Which types of cubic operator raise the lower bound

Example 1: MgS⁺ at 1.96 Å (doublet), in cc-pVDZ

MgS⁺, with its nuclei 1.96 Å apart along z. We keep 7 electrons in 26 localized ROHF/cc-pVDZ orbitals of the doublet, and freeze 20 core electrons. Filled in Hartree–Fock: 1 = σ(Mg–S), 2 = sp(S), 3 = px(S). Half filled: 4 = py(S). Empty: 5 = sp(Mg), 6 = py(Mg), 7 = px(Mg), 8 = σ*(Mg–S). Outer (empty, and beyond the valence shells): 9–17 = s, px, py, pz, dxy, dyz, dz², dxz, dx²−y² on Mg; 18–26 = s, px, py, pz, dxy, dyz, dz², dxz, dx²−y² on S.

H is the Hamiltonian in these orbitals, defined by its integrals rounded to doubles, and E₀ is its lowest doublet energy, in this finite basis and not the continuum. Energies are in millihartree, measured from the Hartree–Fock energy, rounded to −596.85400 hartree. Hartree–Fock means the solution that our iterations reach, which need not be the lowest. Bounds are proved, rounding errors included, and other numbers are only computed. The bounds are rounded outwards, and the windows between them come from the printed numbers, as do percentages. A solve can stop short of its optimum, usually by under 0.1 millihartree, so two solves of the same program can differ slightly.

A lower bound L comes from a semidefinite program that writes H − L as a sum of squares, plus terms that vanish at this electron number and spin. The P, Q and G conditions supply the squares O†O in which O is a sum of terms a_p a_q (P), of terms a†_p a†_q (Q), or of terms a†_p a_q and a constant (G). The T2′ condition supplies (C + u)†(C + u) + (C + v)(C + v)†, whose three-body parts cancel. Here C is a sum of cubic terms a†_p a_q a_r, and u and v are sums of single annihilators. We take the state with S_z = S, and use the terms of T2′ that change S_z by ½. The dual program minimizes the energy over one- and two-electron density matrices that give the vanishing terms a zero mean and no allowed square a negative one. No real state need have these relaxed density matrices. A square's mean is a quadratic form in its coefficients, so each condition says that this form's matrix has no negative eigenvalue. To write it, we normal-order the terms with respect to Hartree–Fock, and count distinct products of spin-orbital operators as orthonormal.

An upper bound comes from a trial state, for which we try two or more choices of orbitals and starting point, suggested by a rough solve with T2′, and keep the most promising. Apart from the bound, we compute the state's second-order perturbation correction, from a random sample of its terms if there are too many to sum.

A selected-CI trial state of about 400,000 determinants in natural orbitals gives E₀ ≤ −142.2, and second-order perturbation theory would lower its energy by 0.02. P, Q and G give E₀ ≥ −185.4, so the window between the bounds is 43.2 wide.

The whole T2′ matrix has rows for 26³ = 17576 index triples pqr. It gives E₀ ≥ −144.5, a window of 2.3. We now build it up by type, with u and v ranging over all orbitals. We sort the orbitals into classes: f = 1–3 (filled); h = 4 (half filled); e = 5–8 (empty valence); o = 9–26 (outer). A pattern such as o†fo stands for the terms a†_p a_q a_r with p in o, one of q and r in f and the other in o, and ∗ is any orbital. Each round tries adding each of several patterns, and keeps the one that gains most per new triple. We stop after 11 rounds, or sooner if we have 94% of the whole matrix's gain or fewer than three candidates.

Before trying a change, we find the lowest and the fifth-lowest eigenvalue of the enlarged T2′ matrix at the present relaxed density matrices, in thousandths. A negative eigenvalue is a violation, and any above −0.05 is shown as 0.

We consider the patterns with at most one ∗. A round's candidates are those that hold under 45% of all triples and would add something, counting as one any that would add the same triples. If that makes 20 or more, we cut them down to those that would add at least 10% to our triples, or at least 2% of all triples. If there are more than twelve candidates, we make a quick estimate of the lowest eigenvalue with each, and try the seven with the lowest ratio of that to (new triples)^0.6, and four others at random.

Round 1. We try 11 of the 64 candidates.
pattern | new triples | lowest eigenvalue | fifth
f†fh | 18 | −0.4 | 0
f†fo | 324 | −3.7 | −0.9
f†f∗ | 441 | −4.3 | −2.3
f†ho | 108 | 0 | 0
f†o∗ | 1836 | −15.0 | −2.9
h†f∗ | 147 | −1.5 | 0
e†oo | 1296 | 0 | 0
o†fh | 108 | 0 | 0
o†eo | 2592 | 0 | 0
∗†ff | 234 | −5.0 | −0.7
∗†fo | 2808 | −6.2 | −3.5
Gains (here and below, from the unrounded bounds), largest first: f†o∗ 3.0, ∗†fo 2.6, ∗†ff 1.2, f†f∗ 0.29, f†fo 0.17, f†fh 0.00, f†ho 0.00, h†f∗ 0.00, e†oo 0.00, o†fh 0.00, o†eo 0.00.
We add ∗†ff, which makes 234 triples and gives E₀ ≥ −184.3, a window of 42.1.

Round 2, with ∗†ff. We try 11 of the 51 candidates.
pattern | new triples | lowest eigenvalue | fifth
f†f∗ | 414 | −5.4 | −3.0
f†h∗ | 153 | −5.0 | −1.5
h†ho | 36 | −2.4 | −0.4
h†h∗ | 51 | −3.6 | −1.4
e†fh | 24 | −1.6 | −0.7
e†h∗ | 204 | −1.8 | −1.0
o†fh | 108 | −5.2 | −3.8
o†h∗ | 918 | −6.4 | −4.4
∗†fh | 156 | −9.6 | −4.9
∗†hh | 26 | −2.6 | −0.9
∗†he | 208 | −1.5 | −0.4
Gains, largest first: ∗†fh 9.5, o†h∗ 7.9, o†fh 4.9, f†f∗ 1.9, f†h∗ 0.88, h†h∗ 0.60, h†ho 0.33, ∗†hh 0.29, e†h∗ 0.27, ∗†he 0.24, e†fh 0.18.
We add ∗†fh, which makes 390 triples and gives E₀ ≥ −174.7, a window of 32.5.

Round 3, with ∗†ff and ∗†fh. We try 11 of the 43 candidates.
pattern | new triples | lowest eigenvalue | fifth
f†fe | 72 | −1.3 | −0.4
f†ho | 108 | −1.7 | −0.2
f†h∗ | 135 | −6.0 | −0.4
f†o∗ | 1836 | −14.5 | −4.4
h†h∗ | 45 | −2.1 | −0.8
e†h∗ | 180 | −2.7 | −0.6
e†o∗ | 2448 | −2.2 | −1.3
o†h∗ | 810 | −4.9 | −4.3
o†ee | 288 | −1.0 | −0.7
o†e∗ | 3456 | −3.2 | −2.6
∗†he | 208 | −2.3 | −1.0
Gains, largest first: o†h∗ 7.8, f†o∗ 4.6, o†e∗ 3.8, e†o∗ 2.0, h†h∗ 1.3, ∗†he 1.0, e†h∗ 0.78, o†ee 0.74, f†h∗ 0.73, f†ho 0.47, f†fe 0.38.
We add h†h∗, which makes 435 triples and gives E₀ ≥ −173.4, a window of 31.2.

Round 4, with ∗†ff, ∗†fh and h†h∗. We try 11 of the 42 candidates.
pattern | new triples | lowest eigenvalue | fifth
f†fo | 324 | −2.7 | −1.3
f†f∗ | 396 | −3.9 | −1.9
f†ho | 108 | −2.6 | −0.2
f†h∗ | 135 | −6.2 | −0.3
f†ee | 48 | −0.1 | 0
f†o∗ | 1836 | −15.0 | −3.4
e†fe | 96 | −1.3 | −0.6
e†h∗ | 180 | −1.9 | −0.8
o†ho | 648 | −1.6 | −0.7
∗†fe | 624 | −3.4 | −1.7
∗†ho | 900 | −4.0 | −1.4
Gains, largest first: f†o∗ 4.5, ∗†fe 2.6, f†f∗ 1.9, ∗†ho 1.6, f†fo 1.5, o†ho 0.80, f†h∗ 0.75, e†h∗ 0.73, e†fe 0.61, f†ho 0.49, f†ee 0.04.
We add e†fe, which makes 531 triples and gives E₀ ≥ −172.8, a window of 30.6.

Round 5, with ∗†ff, ∗†fh, h†h∗ and e†fe. We try 11 of the 39 candidates.
pattern | new triples | lowest eigenvalue | fifth
f†fe | 72 | −1.0 | −0.4
f†fo | 324 | −2.7 | −1.2
f†f∗ | 396 | −3.8 | −1.9
f†ho | 108 | −2.6 | −0.2
f†h∗ | 135 | −6.5 | −0.4
f†e∗ | 576 | −2.9 | −0.7
f†o∗ | 1836 | −15.3 | −3.5
e†h∗ | 180 | −2.0 | −0.7
e†oo | 1296 | −1.4 | −0.3
e†o∗ | 2448 | −3.1 | −1.8
o†f∗ | 2376 | −4.2 | −2.8
Gains, largest first: o†f∗ 5.3, f†o∗ 5.2, e†o∗ 2.2, f†f∗ 2.0, f†fo 1.6, f†e∗ 0.93, f†h∗ 0.89, e†h∗ 0.83, e†oo 0.61, f†ho 0.57, f†fe 0.42.
We add f†h∗, which makes 666 triples and gives E₀ ≥ −171.9, a window of 29.7.

Round 6, with ∗†ff, ∗†fh, h†h∗, e†fe and f†h∗. We try 11 of the 36 candidates.
pattern | new triples | lowest eigenvalue | fifth
f†fo | 324 | −5.5 | −1.2
f†f∗ | 396 | −7.2 | −1.8
f†o∗ | 1728 | −13.1 | −4.1
h†fo | 108 | −1.7 | −0.3
h†f∗ | 132 | −1.8 | −0.4
h†oo | 324 | −1.1 | −0.1
h†o∗ | 576 | −3.6 | −0.4
e†h∗ | 180 | −2.1 | −0.9
e†eo | 576 | −1.3 | −0.3
o†e∗ | 3456 | −3.0 | −2.5
∗†fo | 2808 | −10.9 | −4.1
Gains, largest first: ∗†fo 9.3, f†o∗ 4.9, o†e∗ 4.6, f†f∗ 2.7, f†fo 2.1, h†o∗ 1.2, e†h∗ 1.0, h†f∗ 0.60, e†eo 0.58, h†fo 0.52, h†oo 0.22.
We add f†f∗, which makes 1062 triples and gives E₀ ≥ −169.2, a window of 27.0.

Round 7, with ∗†ff, ∗†fh, h†h∗, e†fe, f†h∗ and f†f∗. We try 11 of the 33 candidates.
pattern | new triples | lowest eigenvalue | fifth
f†e∗ | 480 | −3.3 | −0.2
f†o∗ | 1404 | −8.8 | −1.8
h†fo | 108 | −3.3 | −0.2
h†f∗ | 132 | −3.4 | −0.5
h†o∗ | 576 | −5.9 | −0.3
e†h∗ | 180 | −2.3 | −0.9
e†e∗ | 672 | −1.3 | −0.7
o†he | 144 | −1.0 | −0.9
o†h∗ | 810 | −4.4 | −3.4
o†eo | 2592 | −1.9 | −1.2
o†e∗ | 3456 | −3.3 | −2.4
Gains, largest first: o†h∗ 8.8, o†e∗ 5.3, f†o∗ 3.1, o†eo 2.0, h†o∗ 1.9, e†e∗ 1.3, e†h∗ 1.1, f†e∗ 1.0, h†f∗ 1.0, o†he 1.0, h†fo 0.91.
We add o†h∗, which makes 1872 triples and gives E₀ ≥ −160.4, a window of 18.2.

Round 8, with ∗†ff, ∗†fh, h†h∗, e†fe, f†h∗, f†f∗ and o†h∗. We try 11 of the 22 candidates.
pattern | new triples | lowest eigenvalue | fifth
f†eo | 432 | −2.1 | −0.2
f†e∗ | 480 | −2.4 | −0.6
f†o∗ | 1404 | −6.5 | −1.4
h†o∗ | 576 | −4.7 | −0.3
e†eo | 576 | −0.7 | −0.4
e†e∗ | 672 | −1.6 | −0.7
o†fe | 432 | −2.4 | −1.1
∗†fe | 456 | −2.5 | −1.1
∗†fo | 2484 | −5.7 | −2.2
∗†ee | 416 | −1.1 | −0.5
∗†eo | 3744 | −4.1 | −1.3
Gains, largest first: ∗†fo 8.1, ∗†eo 3.1, ∗†fe 2.7, o†fe 2.6, f†o∗ 2.6, h†o∗ 1.6, e†e∗ 1.4, ∗†ee 1.1, f†e∗ 1.0, f†eo 0.84, e†eo 0.84.
We add o†fe, which makes 2304 triples and gives E₀ ≥ −157.8, a window of 15.6.

Round 9, with ∗†ff, ∗†fh, h†h∗, e†fe, f†h∗, f†f∗, o†h∗ and o†fe. We try 11 of the 19 candidates.
pattern | new triples | lowest eigenvalue | fifth
f†eo | 432 | −1.3 | −0.4
f†e∗ | 480 | −1.7 | −0.6
f†oo | 972 | −2.8 | −1.1
f†o∗ | 1404 | −5.5 | −1.7
h†o∗ | 576 | −4.0 | −0.3
e†fo | 432 | −1.4 | −0.6
e†eo | 576 | −0.7 | −0.3
o†ee | 288 | −0.2 | −0.1
o†e∗ | 2880 | −0.9 | −0.7
o†oo | 5832 | −2.0 | −0.4
∗†fo | 2484 | −5.2 | −1.9
Gains, largest first: ∗†fo 6.8, f†o∗ 2.7, o†oo 2.1, h†o∗ 1.7, f†oo 1.6, e†fo 1.5, o†e∗ 1.3, f†e∗ 0.91, e†eo 0.86, f†eo 0.75, o†ee 0.21.
We add e†fo, which makes 2736 triples and gives E₀ ≥ −156.3, a window of 14.1.

Round 10, with ∗†ff, ∗†fh, h†h∗, e†fe, f†h∗, f†f∗, o†h∗, o†fe and e†fo. We try 11 of the 18 candidates.
pattern | new triples | lowest eigenvalue | fifth
f†e∗ | 480 | −1.2 | −0.5
f†oo | 972 | −2.3 | −0.5
f†o∗ | 1404 | −4.3 | −1.4
h†oo | 324 | −0.3 | −0.1
h†o∗ | 576 | −3.9 | −0.3
e†eo | 576 | −0.7 | −0.4
e†e∗ | 672 | −1.5 | −0.7
e†oo | 1296 | −0.8 | −0.2
e†o∗ | 2016 | −1.4 | −0.8
∗†fo | 2052 | −3.9 | −1.7
∗†ee | 416 | −1.1 | −0.6
Gains, largest first: ∗†fo 5.3, f†o∗ 2.3, e†o∗ 2.2, h†o∗ 1.8, e†e∗ 1.6, f†oo 1.4, ∗†ee 1.0, e†eo 0.94, e†oo 0.94, f†e∗ 0.73, h†oo 0.20.
We add h†o∗, which makes 3312 triples and gives E₀ ≥ −154.5, a window of 12.3.

Round 11, with ∗†ff, ∗†fh, h†h∗, e†fe, f†h∗, f†f∗, o†h∗, o†fe, e†fo and h†o∗. We try 11 of the 14 candidates.
pattern | new triples | lowest eigenvalue | fifth
f†eo | 432 | −1.3 | −0.1
f†e∗ | 480 | −1.6 | −0.2
f†oo | 972 | −2.7 | −0.9
f†o∗ | 1404 | −5.1 | −1.9
e†eo | 576 | −0.7 | −0.4
e†e∗ | 672 | −1.5 | −0.7
e†oo | 1296 | −0.8 | −0.2
e†o∗ | 2016 | −1.4 | −0.8
o†fo | 1944 | −2.1 | −1.5
∗†ee | 416 | −1.0 | −0.6
∗†eo | 3600 | −1.4 | −0.9
Gains, largest first: o†fo 4.0, f†o∗ 2.9, e†o∗ 2.1, ∗†eo 2.1, f†oo 1.8, e†e∗ 1.5, e†oo 0.90, ∗†ee 0.90, e†eo 0.82, f†e∗ 0.77, f†eo 0.63.
We add e†e∗, which makes 3984 triples and gives E₀ ≥ −153.0, a window of 10.8.

So 23% of the triples gain 32.4 of the possible 40.9, or 79%.

Example 2: CN at 1.70 Å (doublet), in 6-31G

The definitions and methods carry over from above, with every symbol now referring to this example.

CN, with its nuclei 1.70 Å apart along z. We keep 9 electrons in 16 localized ROHF/6-31G orbitals of the doublet, and freeze 4 core electrons. Filled in Hartree–Fock: 1 = s(C), 2 = πx(C–N), 3 = πy(C–N), 4 = s(N). Half filled: 5 = σ(C–N). Empty: 6 = πx*(C–N), 7 = πy*(C–N), 8 = σ*(C–N). Outer (empty, and beyond the valence shells): 9–12 = s, px, py, pz on C; 13–16 = s, px, py, pz on N.

Energies are in millihartree, measured from the Hartree–Fock energy, rounded to −91.90878 hartree.

A selected-CI trial state of about 500,000 determinants in atom-centred orbitals gives E₀ ≤ −316.7, and second-order perturbation theory would lower its energy by less than 0.01. P, Q and G give E₀ ≥ −396.8, so the window between the bounds is 80.1 wide.

The whole T2′ matrix has rows for 16³ = 4096 index triples pqr. It gives E₀ ≥ −328.4, a window of 11.7. We now build it up by type, with u and v ranging over all orbitals. We sort the orbitals into classes: f = 1–4 (filled); h = 5 (half filled); e = 6–8 (empty valence); o = 9–16 (outer).

We consider the patterns with at most one ∗.

Round 1. We try 11 of the 66 candidates.
pattern | new triples | lowest eigenvalue | fifth
f†e∗ | 348 | −34.4 | −6.1
e†ff | 48 | −9.3 | 0
e†fe | 72 | −21.7 | −11.1
e†fo | 192 | 0 | 0
e†f∗ | 336 | −25.6 | −19.8
e†h∗ | 93 | 0 | 0
e†e∗ | 261 | −26.7 | −13.6
o†h∗ | 248 | −0.2 | 0
o†ee | 72 | 0 | 0
∗†ff | 256 | −20.0 | −3.8
∗†fe | 384 | −27.9 | −20.1
Gains (here and below, from the unrounded bounds), largest first: f†e∗ 4.4, ∗†fe 2.9, e†f∗ 2.0, ∗†ff 1.3, e†e∗ 1.1, e†fe 0.61, e†ff 0.22, e†fo 0.00, e†h∗ 0.00, o†h∗ 0.00, o†ee 0.00.
We add f†e∗, which makes 348 triples and gives E₀ ≥ −392.4, a window of 75.7.

Round 2, with f†e∗. We try 11 of the 45 candidates.
pattern | new triples | lowest eigenvalue | fifth
f†ff | 64 | −24.2 | −14.1
f†ho | 64 | −1.0 | −0.3
f†h∗ | 100 | −22.3 | −10.1
f†o∗ | 576 | −8.7 | −3.0
h†f∗ | 112 | −15.3 | −6.5
e†ff | 48 | −18.7 | −6.2
e†fe | 72 | −25.5 | −20.7
e†fo | 192 | −3.0 | −1.0
e†f∗ | 336 | −37.3 | −26.6
∗†ff | 256 | −33.6 | −18.9
∗†fh | 128 | −24.6 | −12.0
Gains, largest first: ∗†ff 10.1, e†f∗ 8.4, ∗†fh 5.7, f†ff 5.3, e†fe 4.0, f†h∗ 3.5, h†f∗ 3.4, f†o∗ 3.0, e†ff 1.5, e†fo 0.63, f†ho 0.15.
We add f†ff, which makes 412 triples and gives E₀ ≥ −387.0, a window of 70.3.

Round 3, with f†e∗ and f†ff. We try 11 of the 44 candidates.
pattern | new triples | lowest eigenvalue | fifth
f†h∗ | 100 | −23.5 | −5.7
f†oo | 256 | −4.9 | −3.1
h†e∗ | 87 | −15.6 | −11.1
e†ff | 48 | −14.1 | −2.6
e†fe | 72 | −29.6 | −15.5
e†f∗ | 336 | −36.0 | −22.9
e†e∗ | 261 | −30.2 | −20.5
o†fh | 64 | −1.2 | −0.3
∗†ff | 192 | −16.6 | −5.1
∗†fh | 128 | −23.8 | −10.7
∗†fe | 288 | −30.2 | −17.1
Gains, largest first: e†f∗ 10.9, e†e∗ 8.4, ∗†fe 7.5, h†e∗ 7.1, ∗†fh 6.2, ∗†ff 4.8, e†fe 4.0, f†h∗ 3.6, e†ff 2.6, f†oo 2.3, o†fh 0.20.
We add h†e∗, which makes 499 triples and gives E₀ ≥ −379.9, a window of 63.2.

Round 4, with f†e∗, f†ff and h†e∗. We try 11 of the 39 candidates.
pattern | new triples | lowest eigenvalue | fifth
f†fo | 256 | −2.6 | −1.8
f†f∗ | 288 | −14.9 | −4.8
f†h∗ | 100 | −15.6 | −4.4
e†fe | 72 | −27.0 | −10.5
e†f∗ | 336 | −32.8 | −19.7
e†h∗ | 93 | −12.9 | −3.6
e†e∗ | 261 | −27.6 | −14.1
e†oo | 192 | −1.1 | −0.7
∗†ff | 192 | −21.6 | −6.6
∗†fe | 264 | −27.6 | −11.5
∗†ee | 99 | −6.6 | −3.8
Gains, largest first: e†f∗ 9.8, e†e∗ 7.5, ∗†ff 5.5, ∗†fe 4.7, f†f∗ 3.8, e†fe 3.7, f†h∗ 2.9, e†h∗ 2.8, ∗†ee 1.8, f†fo 1.5, e†oo 0.63.
We add e†fe, which makes 571 triples and gives E₀ ≥ −376.2, a window of 59.5.

Round 5, with f†e∗, f†ff, h†e∗ and e†fe. We try 11 of the 37 candidates.
pattern | new triples | lowest eigenvalue | fifth
f†h∗ | 100 | −12.4 | −6.4
h†fo | 64 | −1.2 | −0.6
h†o∗ | 144 | −2.5 | −1.0
e†fo | 192 | −3.1 | −1.7
e†f∗ | 264 | −19.7 | −8.0
e†h∗ | 93 | −11.7 | −6.4
∗†ff | 192 | −16.2 | −7.1
∗†fh | 128 | −15.4 | −7.6
∗†he | 66 | −7.7 | −4.2
∗†ho | 256 | −4.2 | −1.9
∗†ee | 99 | −8.5 | −3.4
Gains, largest first: e†f∗ 6.1, ∗†ff 5.9, ∗†fh 5.0, f†h∗ 3.0, e†h∗ 2.8, ∗†ho 2.0, ∗†ee 1.9, ∗†he 1.5, e†fo 1.4, h†o∗ 1.3, h†fo 0.49.
We add ∗†fh, which makes 699 triples and gives E₀ ≥ −371.2, a window of 54.5.

Round 6, with f†e∗, f†ff, h†e∗, e†fe and ∗†fh. We try 11 of the 28 candidates.
pattern | new triples | lowest eigenvalue | fifth
f†o∗ | 576 | −8.0 | −4.5
h†f∗ | 80 | −4.0 | −2.7
e†f∗ | 240 | −17.6 | −4.8
e†e∗ | 189 | −10.2 | −6.1
o†ff | 128 | −4.5 | −2.6
o†fe | 192 | −2.4 | −1.9
o†eo | 384 | −2.2 | −1.4
o†e∗ | 696 | −4.2 | −3.3
∗†ff | 192 | −19.3 | −6.8
∗†fo | 1024 | −6.7 | −4.9
∗†ee | 99 | −10.2 | −4.4
Gains, largest first: ∗†ff 10.3, ∗†fo 8.2, o†e∗ 6.3, e†f∗ 5.6, f†o∗ 5.5, e†e∗ 4.3, o†ff 3.3, ∗†ee 3.1, o†eo 2.1, o†fe 1.4, h†f∗ 1.3.
We add ∗†ff, which makes 891 triples and gives E₀ ≥ −361.0, a window of 44.3.

Round 7, with f†e∗, f†ff, h†e∗, e†fe, ∗†fh and ∗†ff. We try 11 of the 23 candidates.
pattern | new triples | lowest eigenvalue | fifth
f†oo | 256 | −3.6 | −2.3
f†o∗ | 576 | −5.8 | −3.3
h†o∗ | 144 | −1.7 | −0.5
e†e∗ | 189 | −7.3 | −4.1
e†oo | 192 | −1.2 | −0.5
o†fe | 192 | −3.2 | −2.7
o†ho | 128 | −2.4 | −0.9
o†h∗ | 184 | −3.7 | −1.7
o†eo | 384 | −1.8 | −1.3
∗†fo | 1024 | −5.6 | −4.9
∗†ee | 99 | −7.2 | −3.8
Gains, largest first: ∗†fo 8.6, o†fe 5.3, f†o∗ 4.6, e†e∗ 3.8, o†h∗ 3.6, f†oo 2.7, ∗†ee 2.7, o†eo 2.3, o†ho 1.5, h†o∗ 1.0, e†oo 0.93.
We add o†fe, which makes 1083 triples and gives E₀ ≥ −355.7, a window of 39.0.

Round 8, with f†e∗, f†ff, h†e∗, e†fe, ∗†fh, ∗†ff and o†fe. We try 11 of the 21 candidates.
pattern | new triples | lowest eigenvalue | fifth
f†oo | 256 | −3.4 | −1.9
f†o∗ | 576 | −5.2 | −2.5
h†o∗ | 144 | −1.3 | −0.5
e†e∗ | 189 | −7.3 | −4.1
e†oo | 192 | −0.8 | −0.3
e†o∗ | 576 | −2.7 | −2.0
o†fo | 512 | −4.3 | −4.0
o†ho | 128 | −2.2 | −0.8
o†h∗ | 184 | −5.1 | −2.2
o†e∗ | 504 | −5.2 | −2.6
∗†ee | 99 | −7.3 | −3.9
Gains, largest first: o†e∗ 7.2, o†fo 6.8, o†h∗ 4.9, f†o∗ 4.2, e†e∗ 4.2, e†o∗ 4.0, ∗†ee 3.5, f†oo 2.4, o†ho 1.7, h†o∗ 1.1, e†oo 0.74.
We add ∗†ee, which makes 1182 triples and gives E₀ ≥ −352.1, a window of 35.4.

Round 9, with f†e∗, f†ff, h†e∗, e†fe, ∗†fh, ∗†ff, o†fe and ∗†ee. We try 11 of the 20 candidates.
pattern | new triples | lowest eigenvalue | fifth
f†oo | 256 | −3.3 | −1.6
f†o∗ | 576 | −4.9 | −2.1
h†o∗ | 144 | −1.3 | −0.5
e†eo | 144 | −1.6 | −0.3
e†e∗ | 162 | −3.7 | −2.1
e†oo | 192 | −0.5 | −0.1
e†o∗ | 576 | −2.9 | −1.4
o†ho | 128 | −2.2 | −0.8
o†h∗ | 184 | −6.1 | −2.3
o†e∗ | 432 | −5.8 | −2.2
∗†ho | 256 | −3.1 | −1.2
Gains, largest first: o†h∗ 5.5, o†e∗ 5.2, f†o∗ 4.2, e†o∗ 3.5, e†e∗ 3.1, ∗†ho 2.7, f†oo 2.4, o†ho 1.7, h†o∗ 1.1, e†eo 1.0, e†oo 0.47.
We add o†h∗, which makes 1366 triples and gives E₀ ≥ −346.7, a window of 30.0.

Round 10, with f†e∗, f†ff, h†e∗, e†fe, ∗†fh, ∗†ff, o†fe, ∗†ee and o†h∗. We try 11 of the 17 candidates.
pattern | new triples | lowest eigenvalue | fifth
f†fo | 256 | −0.6 | −0.4
f†oo | 256 | −2.0 | −1.0
f†o∗ | 576 | −3.0 | −1.4
e†eo | 144 | −1.2 | −0.4
e†e∗ | 162 | −2.4 | −1.6
o†fo | 512 | −3.6 | −3.3
o†eo | 384 | −1.8 | −1.5
o†oo | 512 | −0.4 | −0.2
o†o∗ | 1408 | −4.3 | −3.7
∗†fo | 1024 | −4.3 | −3.9
∗†eo | 528 | −2.5 | −1.6
Gains, largest first: ∗†fo 8.5, o†o∗ 7.6, o†fo 6.0, f†o∗ 3.2, ∗†eo 2.9, e†e∗ 2.6, o†eo 1.9, f†oo 1.5, f†fo 1.2, e†eo 0.99, o†oo 0.47.
We add e†e∗, which makes 1528 triples and gives E₀ ≥ −344.0, a window of 27.3.

Round 11, with f†e∗, f†ff, h†e∗, e†fe, ∗†fh, ∗†ff, o†fe, ∗†ee, o†h∗ and e†e∗. We try 11 of the 14 candidates.
pattern | new triples | lowest eigenvalue | fifth
f†oo | 256 | −2.2 | −1.0
f†o∗ | 576 | −3.1 | −1.3
e†fo | 192 | −0.9 | −0.7
e†oo | 192 | −0.2 | −0.1
e†o∗ | 432 | −1.3 | −0.9
o†fo | 512 | −3.7 | −3.3
o†eo | 384 | −2.2 | −1.4
o†oo | 512 | −0.5 | −0.3
o†o∗ | 1408 | −4.5 | −3.9
∗†fo | 1024 | −4.5 | −4.0
∗†oo | 1024 | −3.1 | −1.5
Gains, largest first: ∗†fo 8.7, o†o∗ 8.1, o†fo 6.2, f†o∗ 3.4, ∗†oo 2.7, e†o∗ 2.3, o†eo 2.3, e†fo 1.7, f†oo 1.6, o†oo 0.53, e†oo 0.28.
We add o†fo, which makes 2040 triples and gives E₀ ≥ −337.8, a window of 21.1.

So 50% of the triples gain 59.0 of the possible 68.4, or 86%.